The hyperfine ground state of a trapped electron with 62 nuclei

A spin 1/2, S₁, has H = Σ A S₁·I (model values, MHz) with 6 × ³⁵Cl (I = 3/2, A = 60), 8 × ³⁵Cl (I = 3/2, A = 50), 24 × ³⁹K (I = 3/2, A = 6) and 24 × ¹⁹F (I = 1/2, A = 3). Bound the lowest energy E₀.

Bounds are rounded outwards (lower ones down, upper ones up), term by term in the sums for δ. Errors come from the printed bounds.

E₀ is at least the sum of the minima of H's parts, and for spins a ≤ b a dot product lies between −a(b+1) and ab. Nucleus by nucleus, E₀ ≥ −6×60×(1/2)×(3/2 + 1) − 8×50×(1/2)×(3/2 + 1) − 24×6×(1/2)×(3/2 + 1) − 24×3×(1/2)×(1/2 + 1) = −1184.

Call the groups' total spins S₂ to S₅. A star of bonds has no sign problem, so by Perron–Frobenius the ground state has each at its largest size, K = 6×3/2 = 9 for S₂, 8×3/2 = 12 for S₃, 24×3/2 = 36 for S₄ and 24×1/2 = 12 for S₅. Lieb–Mattis gives its total spin, S = |9 + 12 + 36 + 12 − 1/2| = 137/2. The collinear state gives E₀ ≤ −(1/2)×(60×9 + 50×12 + 6×36 + 3×12) = −696, and group by group E₀ ≥ −60×(1/2)×(9 + 1) − 50×(1/2)×(12 + 1) − 6×(1/2)×(36 + 1) − 3×(1/2)×(12 + 1) = −755.5.

Slice the couplings into nested layers, each with one coupling to a sum of spins S(…):
  10 S₁·S₂ ≥ −10×(1/2)×(9 + 1) = −50
  44 S₁·S(2,3) ≥ −44×(1/2)×(21 + 1) = −484
  3 S₁·S(2,3,4) ≥ −3×(1/2)×(57 + 1) = −87
  3 S₁·S(2,3,4,5) ≥ −3×(1/2)×(69 + 1) = −105
So E₀ ≥ −726.

For spin 1/2 and A > 0 the ground state has every group up and the central spin down, mixed with single flip-flops. Its energy is −ΣAK/2 − δ, where the secular equation reads δ = Σ A²K/(2ΣAK + 2δ − A). Here 2ΣAK = 2784 and A²K = 60²×9 = 32400, 50²×12 = 30000, 6²×36 = 1296, 3²×12 = 108. The right side falls with δ, so upper and lower bounds alternate, starting from half the largest A:
  δ ≤ 30 gives δ ≥ 32400/2784 + 30000/2794 + 1296/2838 + 108/2841 ≥ 11.63 + 10.73 + 0.45 + 0.03 = 22.84
  δ ≥ 22.84 gives δ ≤ 32400/2769.68 + 30000/2779.68 + 1296/2823.68 + 108/2826.68 ≤ 11.7 + 10.8 + 0.46 + 0.04 = 23
So E₀ ≥ −(2784/4 + 23) = −719, and E₀ ≤ −718.84.

From above, couple spins of sizes a and b to c (a ⊗ b → c), step by step. In a coupled state Sᵢ acts as gᵢS(X) (projection theorem), with g = 1 at first. Joining X to Y adds the energy G times the product S(X)·S(Y), where G = Σ A gᵢgⱼ over the bonds between them:
  Align S(2,3) to 21: g = 3/7 for spin 9 and 4/7 for spin 12.
  Align S(4,5) to 48: g = 1/4 for spin 12 and 3/4 for spin 36.
  S₁ with S(2,3), 1/2 ⊗ 21 → 41/2: product (440.75 − 0.75 − 462)/2 = −11, G = 60×(3/7) + 50×(4/7) = 380/7, energy −4180/7; g scales by (0.75 − 11)/440.75 = −1/43 and 44/43.
  S(1,2,3) with S(4,5), 41/2 ⊗ 48 → 137/2: product (4760.75 − 440.75 − 2352)/2 = 984, G = 6×(−1/43)×(3/4) + 3×(−1/43)×(1/4) = −21/172, energy −5166/43.
So E₀ ≤ −4180/7 − 5166/43 < −717.28, with S = 137/2.

Diagonalizing 5 states certifies −718.986 ≤ E₀ ≤ −718.985 MHz. Measured from the upper end, and relative to the 22.985 that it gains below the collinear state, the errors are 2023% for nuclei, 159% for groups, 31% for layers, 0.065% for δ's lower bound on E₀ and 7.4% for the coupled state. At total Sᶻ = 137/2, ⟨Sᶻ⟩ ≈ −0.484 for S₁, 8.992 for S₂, 11.992 for S₃, 36.000 for S₄ and 12.000 for S₅.